Seven impenetrable particles of unequal masses

Point particles of masses 1, 6, 3, 3, 2, 1 and 2 keep that order in a hard box of length 1. H = −Σ(1/mᵢ)∂ᵢ², and ψ vanishes at every contact, so this is a billiard in a 7-simplex. Bound its ground energy E, in units of π².

Bounds are rounded outwards (lower ones down, upper ones up). Percentages come from the printed bounds.

Equal masses m are free fermions with E = 140/m, and adding mass lowers E, so 70/3 ≤ E ≤ 140.

Let s₀, …, s₇ be the gaps. Their product φ is positive, and its local energy Hφ/φ, whose minimum is a lower bound (Barta), is 2/(s₀s₁) + 1/(3s₁s₂) + 2/(3s₂s₃) + 2/(3s₃s₄) + 1/(s₄s₅) + 2/(s₅s₆) + 1/(s₆s₇). Apply AM–GM with the weights (8, 2, 4, 3, 4, 6, 5)/32. The resulting monomial is least at s = (8, 10, 6, 7, 7, 10, 11, 5)/64, so π²E ≥ 8×32³/(5⁵·6¹²·7¹⁴·8²⁰·9³·10²⁵·11¹¹·12⁶)^(1/32), or E ≥ 45.50.

Dropping the kinetic energy of every (k + 1)-th particle turns it into a wall that may stand anywhere. A block between walls costs e/length², and by Hölder the blocks together cost at least (Σ∛e)³. Unequal blocks are triangles and tetrahedra, certified by finite elements. Their e and all cube roots are rounded down.

k | frozen particles | blocks' masses and e | cost
1 | 1, 3, 5, 7 | (6) 1/6; (3) 1/3; (1) 1 | (0.550 + 0.693 + 1)³ ≥ 11.28
1 | 2, 4, 6 | (1) 1; (3) 1/3; (2) 1/2; (2) 1/2 | (1 + 0.693 + 0.793 + 0.793)³ ≥ 35.25
2 | 1, 4, 7 | (6, 3) 1.214; (2, 1) 3.643 | (1.066 + 1.538)³ ≥ 17.65
2 | 2, 5 | (1) 1; (3, 3) 5/3; (1, 2) 3.643 | (1 + 1.185 + 1.538)³ ≥ 51.60
2 | 3, 6 | (1, 6) 2.475; (3, 2) 2.062; (2) 1/2 | (1.352 + 1.272 + 0.793)³ ≥ 39.89
3 | 1, 5 | (6, 3, 3) 3.752; (1, 2) 3.643 | (1.553 + 1.538)³ ≥ 29.53
3 | 2, 6 | (1) 1; (3, 3, 2) 5.427; (2) 1/2 | (1 + 1.757 + 0.793)³ ≥ 44.73
3 | 3, 7 | (1, 6) 2.475; (3, 2, 1) 8.116 | (1.352 + 2.009)³ ≥ 37.96
3 | 4 | (1, 6, 3) 6.416; (2, 1, 2) 8.892 | (1.858 + 2.071)³ ≥ 60.65

Each particle moves in k of its k + 1 rows, so E ≥ 11.28 + 35.25 ≥ 46.53, E ≥ (17.65 + 51.60 + 39.89)/2 ≥ 54.57 and E ≥ (29.53 + 44.73 + 37.96 + 60.65)/3 ≥ 57.62. From above, try Πsᵃ, with a power a for each gap.

gap | adjacent Σ1/m | a | Σ(1/m)/(2a − 1) | mean s
s₀ | 1 | 3/2 | 1/2 | 4/31.5 = 0.127
s₁ | 1 + 1/6 = 7/6 | 3/2 | 7/12 | 4/31.5 = 0.127
s₂ | 1/6 + 1/3 = 1/2 | 5/4 | 1/3 | 3.5/31.5 = 0.111
s₃ | 1/3 + 1/3 = 2/3 | 5/4 | 4/9 | 3.5/31.5 = 0.111
s₄ | 1/3 + 1/2 = 5/6 | 3/2 | 5/12 | 4/31.5 = 0.127
s₅ | 1/2 + 1 = 3/2 | 7/4 | 3/5 | 4.5/31.5 = 0.143
s₆ | 1 + 1/2 = 3/2 | 7/4 | 3/5 | 4.5/31.5 = 0.143
s₇ | 1/2 | 5/4 | 1/3 | 3.5/31.5 = 0.111

With Σ(2a + 1) = 31.5 and the fourth column's sum, Dirichlet's integral gives π²E ≤ 30.5×29.5×(343/90)/4. A polynomial factor improves on it:

degree | terms | E ≤ | excess over 60.65 | time
0 | 1 | 86.86 | 43% | 7 ms
1 | 8 | 86.07 | 42% | 7 ms
2 | 36 | 78.89 | 30% | 10 ms
3 | 120 | 77.52 | 28% | 30 ms

So 60.65 ≤ E ≤ 77.52, where the lower bound is the cost of freezing particle 4, since each row is a bound by itself. The last trial state has the mean gaps (0.126, 0.133, 0.103, 0.113, 0.124, 0.149, 0.149, 0.103).